Boundary terms in a cluster bound for the Kondo–Hubbard model on the zigzag ladder at n = 1

Spin-½ electrons move on an infinite one-dimensional lattice. Each site i also has a localized spin ½, labelled i′. The bonds are of two types:
  α (first neighbours): j–(j+1), with t = 1
  β (second neighbours): j–(j+2), with t = 0.8
Each site has four bonds.

  H = −Σ_bonds t T_ij + Σ_sites [U d_i + J_K S_i·S_i′],

with T_ij = Σ_σ (c†_iσ c_jσ + h.c.), n_i = n_i↑ + n_i↓, d_i = n_i↑ n_i↓ and S_i the spin at i. Here U = 16 and J_K = 1. There is n = 1 electron per site, and e is the ground-state energy per site.

Take 3 consecutive sites, numbered 1 to 3. Which equalities between the means of equivalent operators raise its lower bound on e most, starting from equal weights?

Bounds are rounded outwards (lower ones down, upper ones up). Gaps and percentages come from the printed numbers.

Averaging a ground state over the lattice's symmetries keeps its energy and gives equivalent terms equal means. So if a cluster operator h has the same total coefficient, for each type of term, as one cell of H − μ Σ n_i, then e − μ = ⟨h⟩, which is at least the lowest level λ of h over all sectors of particle number and Sᶻ. Each bound has its own best μ, and a cluster's means refer to a mixture of the lowest states of h with the right density. The cluster has the bonds α 12 23, β 13. Equal weights give
  h = −0.5(T_12 + T_23) − 0.8 T_13 + (1/3)(S_1·S_1′ + S_2·S_2′ + S_3·S_3′) + (16/3)(d_1 + d_2 + d_3) − μ[(1/3)(n_1 + n_2 + n_3)],
and e ≥ −1.0163 at μ ≈ 3.33. The largest sector has 56 states. Some of the means that should agree are (uncertified)
  S_1·S_1′ −0.613, S_2·S_2′ −0.727.

Upper bounds come from trial states. Uncorrelated sites, filled at random so as to minimize just the on-site terms, have energy −0.75. A Fermi sea among frozen local spins (hardly any net spin) gives e ≤ −0.3974. Matrix-product states of bond dimension 16 and 40 give e ≤ −0.8467 and −0.8504. A gap is the distance from a lower bound to −0.8504, relative to the energy −0.75 + 0.8504 = 0.1004 gained over the uncorrelated sites.

If operators F and G are equivalent in the lattice, a multiple of F − G may be added to h, and the best one forces ⟨F⟩ = ⟨G⟩. Below, operators are averaged over the permutations generated by (1 3). We write X_ij = Σ_σ (c†_iσ c_jσ + h.c.) n_i,−σ and S_ij = ½ c†_i σ c_j + h.c. (σ being the Pauli matrices). For the five types of operator whose means disagree most, among simple ones on up to three orbitals, imposing just the most violated relation gives
  S_1·S_1′ − S_2·S_2′, with mean 0.114: e ≥ −0.9934;
  n_2 S_1·S_1′ − n_1 S_2·S_2′, with mean 0.114: e ≥ −0.9935;
  S_2′·S_12 − S_1′·S_12, with mean 0.024: e ≥ −1.0153;
  X_21 − X_12, with mean 0.021: e ≥ −1.0152;
  n_2 d_1 − n_1 d_2, with mean 0.014: e ≥ −0.9929.
Each step below makes such trials and keeps the best, reoptimizing all coefficients.
step | F | G | ⟨F⟩, ⟨G⟩ before | both after | lower bound | its rise as a share of the starting gap
1 | n_2 d_1 | n_1 d_2 | 0.019, 0.005 | 0.010 | −0.9929 | 14%
2 | S_1·S_1′ | S_2·S_2′ | −0.655, −0.710 | −0.685 | −0.9832 | 5.8%
3 | n_2 | n_1 | 1.006, 0.997 | 1.000 | −0.9809 | 1.4%

Step 1 brings in operators that h did not contain. Rounded to three decimals, the final certificate, at μ = 3.333, adds to h
  3.263(n_2 d_1 − n_1 d_2) + 0.327(S_1·S_1′ − S_2·S_2′) + 0.461(n_2 − n_1).
With 0, 1, 2, … electrons the lowest levels are about 0.00, −2.66, −4.09, −4.314, −2.84, 2.64, 9.33. The proved minimum gives e ≥ −4.3139 + 3.333 = −0.9809.

Optimizing the weights of H's terms imposes 3 relations and gives −0.9809. Whole families (on any orbitals, primed or not) add to that:
family | more relations | lower bound | share of that gap closed
+ n_k S_i·S_j | 3 | −0.9803 | 0.5%
+ d_k S_i·S_j | 3 | −0.9803 | 0.5%
+ S_i·S_j | 1 | −0.9808 | 0.1%
+ the families on up to two orbitals together | 3 | −0.9808 | 0.1%
+ the families on up to three orbitals together | 10 | −0.9803 | 0.5%
The single families' largest mismatches at the optimized weights are n_1 S_1′·S_2 0.094 against n_2 S_1·S_2′ 0.093; d_1 S_1′·S_2 −0.001 against d_2 S_1·S_2′ −0.002; S_1′·S_2 0.096 against S_1·S_2′ 0.095.
The families X_ij, S_k·S_ij and n_i d_j, with three relations in all, gain next to nothing alone and have no row. The last row took <0.1 s from a warm start, and the three chosen relations reach 98% of its gain over their starting point.

The gap 0.1299 of the best bound splits among the terms of H by the difference of their uncertified means:
term | coefficient per site | mean in the bound | in the best trial state | part of the gap
S_i·S_i′ | 1 | −0.68770 | −0.73449 | −0.0468
d_i | 16 | 0.01505 | 0.00610 | −0.1432
T_ij on α bonds | −1 | 0.29631 | 0.13286 | 0.1635
T_ij on β bonds | −0.8 | 0.29631 | 0.10080 | 0.1564

Result: −0.9803 ≤ e ≤ −0.8504, a gap of 129%. The lower bound comes from adding the family n_k S_i·S_j, by a separate certificate that is not shown.